Three lower bounds compared for a hindered plane rotor

(a) A plane rotor has H = −d²/dθ² + V with V = (1/5) cos 2θ − (1/20) cos 4θ, on 2π-periodic functions and in units of its rotational constant. E₀ is its lowest energy. Bound E₀ by a solvable potential, by a factorization and by Temple's inequality.
(b) As in (a), with V = (1/2) cos 2θ − (1/20) cos 4θ.

Bounds are rounded outwards (lower ones down, upper ones up), and energy variances are rounded up. Gaps, percentages and ratios of misses come from the rounded numbers as printed.

(a) The ground state has no node, so work among states even in θ. With c = cos θ ∈ [−1, 1], V = −2c⁴/5 + 4c²/5 − 1/4.

Without V, level n is n². Since
  V + 1/4 = 4c²/5 − 2c⁴/5 = c²(4/5 − 2c²/5) ≥ 0
min–max gives E₀ ≥ −1/4.

For real W(θ), integrating ‖ψ′ + Wψ‖² by parts gives H = A†A + U, with A = d/dθ + W and U = V + W′ − W². As A†A ≥ 0, E₀ ≥ inf U, and a number lies under U if the difference can be written with no negative term. With W = ac sin θ, U = (a² − 2/5)c⁴ + (−a² + 2a + 4/5)c² − a − 1/4, and inf U is largest near a = −0.200. For W = −(c/5) sin θ,
  W′ = 1/5 − 2c²/5 and W² = c²/25 − c⁴/25
  U = −9c⁴/25 + 9c²/25 − 1/20
  U + 1/20 = 9c²/25 − 9c⁴/25 = (9/25)c²(1 − c²) ≥ 0
so E₀ ≥ −1/20 = −0.05.

Let E₁ be the next level in this sector. Without V, level n is n². Since
  V + 1/4 = 4c²/5 − 2c⁴/5 = c²(4/5 − 2c²/5) ≥ 0
min–max gives E₁ ≥ 1 − 1/4 = 3/4. If E₁ ≥ ρ, then (H − E₀)(H − ρ) ≥ 0, so a state of mean energy η < ρ and variance σ² gives Temple's bounds η − σ²/(ρ − η) ≤ E₀ ≤ η.

For ψ = 1 − c²/10, Hψ = c⁶/25 − 12c⁴/25 + 17c²/40 − 1/20. Averaging over the normalized measure, ⟨cⁿ⁺²⟩/⟨cⁿ⟩ = (n + 1)/(n + 2) and odd moments vanish, so ⟨c²⟩ = 1/2, ⟨c⁴⟩ = 3/8, ⟨c⁶⟩ = 5/16, ⟨c⁸⟩ = 35/128, ⟨c¹⁰⟩ = 63/256 and ⟨c¹²⟩ = 231/1024. Then
  ‖ψ‖² = ⟨c⁴/100 − c²/5 + 1⟩ = 3/800 − 1/10 + 1 = 723/800
  (ψ, Hψ) = ⟨−c⁸/250 + 11c⁶/125 − 209c⁴/400 + 43c²/100 − 1/20⟩ = −7/6400 + 11/400 − 627/3200 + 43/200 − 1/20 = −29/6400
  ‖Hψ‖² = ⟨c¹²/625 − 24c¹⁰/625 + 661c⁸/2500 − 103c⁶/250 + 1829c⁴/8000 − 17c²/400 + 1/400⟩ = 231/640000 − 189/20000 + 4627/64000 − 103/800 + 5487/64000 − 17/800 + 1/400 = 923/640000
so η = (−29/6400)/(723/800) = −29/5784 and σ² = (923/640000)/(723/800) − (29/5784)² < 0.00158. Thus E₀ ≥ −29/5784 − 0.00158/(3/4 + 29/5784) > −0.00711.

So −0.00711 ≤ E₀ ≤ −0.00501, a gap of 0.86% of the zero-point energy (0.245). Numerically (uncertified) E₀ ≈ −0.005120. On the same scale the lower bounds −0.25000, −0.05000 and −0.00711 miss it by 100%, 18% and 0.81%, and the upper by 0.045%. Here Temple's inequality comes 0.04488/0.00199 ≈ 23 times closer than the factorization.

(b) With c = cos θ ∈ [−1, 1], V = −2c⁴/5 + 7c²/5 − 11/20.

Without V, level n is n². Since
  V + 11/20 = 7c²/5 − 2c⁴/5 = c²(7/5 − 2c²/5) ≥ 0
min–max gives E₀ ≥ −11/20.

With W = ac sin θ, U = (a² − 2/5)c⁴ + (−a² + 2a + 7/5)c² − a − 11/20, and inf U is largest near a = −0.500. For W = −(c/2) sin θ,
  W′ = 1/2 − c² and W² = c²/4 − c⁴/4
  U = −3c⁴/20 + 3c²/20 − 1/20
  U + 1/20 = 3c²/20 − 3c⁴/20 = (3/20)c²(1 − c²) ≥ 0
so E₀ ≥ −1/20 = −0.05.

Without V, level n is n². Since
  V + 11/20 = 7c²/5 − 2c⁴/5 = c²(7/5 − 2c²/5) ≥ 0
min–max gives E₁ ≥ 1 − 11/20 = 9/20 > 7/16.

For ψ = 1 − c²/5, Hψ = 2c⁶/25 − 17c⁴/25 + 71c²/100 − 3/20. Averaging over the normalized measure, ⟨cⁿ⁺²⟩/⟨cⁿ⟩ = (n + 1)/(n + 2) and odd moments vanish, so ⟨c²⟩ = 1/2, ⟨c⁴⟩ = 3/8, ⟨c⁶⟩ = 5/16, ⟨c⁸⟩ = 35/128, ⟨c¹⁰⟩ = 63/256 and ⟨c¹²⟩ = 231/1024. Then
  ‖ψ‖² = ⟨c⁴/25 − 2c²/5 + 1⟩ = 3/200 − 1/5 + 1 = 163/200
  (ψ, Hψ) = ⟨−2c⁸/125 + 27c⁶/125 − 411c⁴/500 + 37c²/50 − 3/20⟩ = −7/1600 + 27/400 − 1233/4000 + 37/100 − 3/20 = −201/8000
  ‖Hψ‖² = ⟨4c¹²/625 − 68c¹⁰/625 + 72c⁸/125 − 1237c⁶/1250 + 7081c⁴/10000 − 213c²/1000 + 9/400⟩ = 231/160000 − 1071/40000 + 63/400 − 1237/4000 + 21243/80000 − 213/2000 + 9/400 = 713/160000
so η = (−201/8000)/(163/200) = −201/6520 and σ² = (713/160000)/(163/200) − (201/6520)² < 0.00452. Thus E₀ ≥ −201/6520 − 0.00452/(7/16 + 201/6520) > −0.0405.

So −0.0405 ≤ E₀ ≤ −0.0308, a gap of 1.9% of the zero-point energy (0.519). Numerically (uncertified) E₀ ≈ −0.03141. On the same scale the lower bounds −0.5500, −0.0500 and −0.0405 miss it by 100%, 3.6% and 1.8%, and the upper by 0.12%. Here Temple's inequality comes 0.01859/0.00909 ≈ 2.0 times closer than the factorization.